Densest packings on the pyrochlore lattice that avoid given separations

The infinite pyrochlore lattice has sites (0,0,0), (1,1,0), (1,0,1), (0,1,1), repeated with periods (2,2,0), (2,0,2) and (0,2,2), with metric R² = x² + y² + z². Each site has an occupation n = 0 or 1. Pairs fall into symmetry classes, and no two particles may form a pair of an excluded class.

class | R² | example | pairs per site
1 | 2 | (0,0,0) to (1,1,0) | 3
2 | 6 | (0,0,0) to (2,−1,1) | 6
3′ | 8 | (0,0,0) to (2,2,0), a site at its midpoint | 3
4 | 10 | (0,0,0) to (−3,1,0) | 6
7 | 18 | (0,0,0) to (4,1,1) | 6

Bound the greatest density θ of this hard-core gas, over all configurations, when the excluded classes are {2, 3′}, {1, 2, 3′}, {1, 2, 3′, 4} or {1, 2, 3′, 4, 7}.

An inequality that holds in every state of a small cluster can be averaged over all the cluster's symmetry images. That makes it a linear constraint on θ = ⟨n⟩ in any configuration, periodic or not. Below, a, b, c, … are the values on a cluster's sites, in order, and brackets give the classes of their pairs.

Excluding {2, 3′}.
On the pair a (0,0,0), b (2,−1,1) [excluded], ⟨(1−a)(1−b)⟩ = 1 − 2θ ≥ 0. Hence θ ≤ 1/2.
On the equilateral triangle a (2,2,0), b (1,0,1), c (3,1,2) [all pairs excluded], only one particle fits, so 1 − 3θ ≥ 0. Hence θ ≤ 1/3.
On a (2,1,−1), b (1,2,−1), c (0,0,0), d (1,1,0), e (2,2,0), f (1,0,1), g (0,1,1) [ac, af, ag, bc, bf, bg, ce, ef, eg excluded; ab, ad, ae, bd, be, cd, cf, cg, de, df, dg, fg in a further class 1, with R² = 2], the integer N = a+b+c−d+e+f+g has ⟨N⟩ = 5θ and ⟨N²⟩ = 7θ, so (N−1)(N−2) ≥ 0 gives 1 − 4θ ≥ 0. Hence θ ≤ 1/4.
With particles only at (0,0,0), (3,3,0), (3,0,3), (0,3,3), with periods (4,0,0), (0,4,0), (0,0,4) (16-site cell, space group P-43m), θ = 1/4 is attained.

Excluding {1, 2, 3′}.
On a cluster of 22 sites, optimized weights (not listed), checked on all 608 allowed states, give 5 − 38θ ≥ 0. Hence θ ≤ 5/38.
With particles only at (3,1,−2), (−1,4,−1), (0,0,0), (3,3,0), (1,−4,1), (3,−2,1), (5,0,1), (3,5,2), (1,−2,3), (3,0,3), (5,2,3), (0,3,3), (1,0,5), (3,2,5), with periods (6,6,0), (6,0,6), (0,6,6) (108-site cell, space group C2/m), θ = 7/54, which is 1/513 short.

Excluding {1, 2, 3′, 4}. The bound θ ≤ 5/38 still holds.
With the same packing, θ = 7/54, which is 1/513 short.

Excluding {1, 2, 3′, 4, 7}.
On a (2,1,−1), b (1,2,−1), c (0,0,0), d (1,1,0), e (2,2,0), f (2,−1,1), g (1,0,1), k (0,1,1), l (−1,2,1), m (3,2,1), o (2,3,1), p (1,−1,2), r (2,0,2), s (−1,1,2), t (3,1,2), u (0,2,2), v (1,3,2), w (2,1,3), β (1,2,3), add these lines, whose means follow the arrows:
  −(a + b + f + l + p + s) − 2(e + r + u) − 3(c + d + g + k) → −24θ
  er + eu + ru − (af + bl + ps) → 0, in a further class 3, with R² = 8
  al + ap + au + bf + br + bs + ep + es + fs + fu + lp + lr − 2(av + bt + fβ + lw + mp + os) → 0, in a further class 5, with R² = 14
Over 92 allowed states the least sum is −3, so 1 − 8θ ≥ 0. Hence θ ≤ 1/8.
With particles only where x + y − z ≡ 2 mod 8 (8-site cell, space group R-3m), θ = 1/8 is attained.

excluded classes | sites in the largest cluster that the bound uses | upper bound | packing's density | gap relative to that density
{2, 3′} | 7 | 1/4 | 1/4 | 0
{1, 2, 3′} | 22 | 5/38 | 7/54 | 1.5%
{1, 2, 3′, 4} | 22 | 5/38 | 7/54 | 1.5%
{1, 2, 3′, 4, 7} | 19 | 1/8 | 1/8 | 0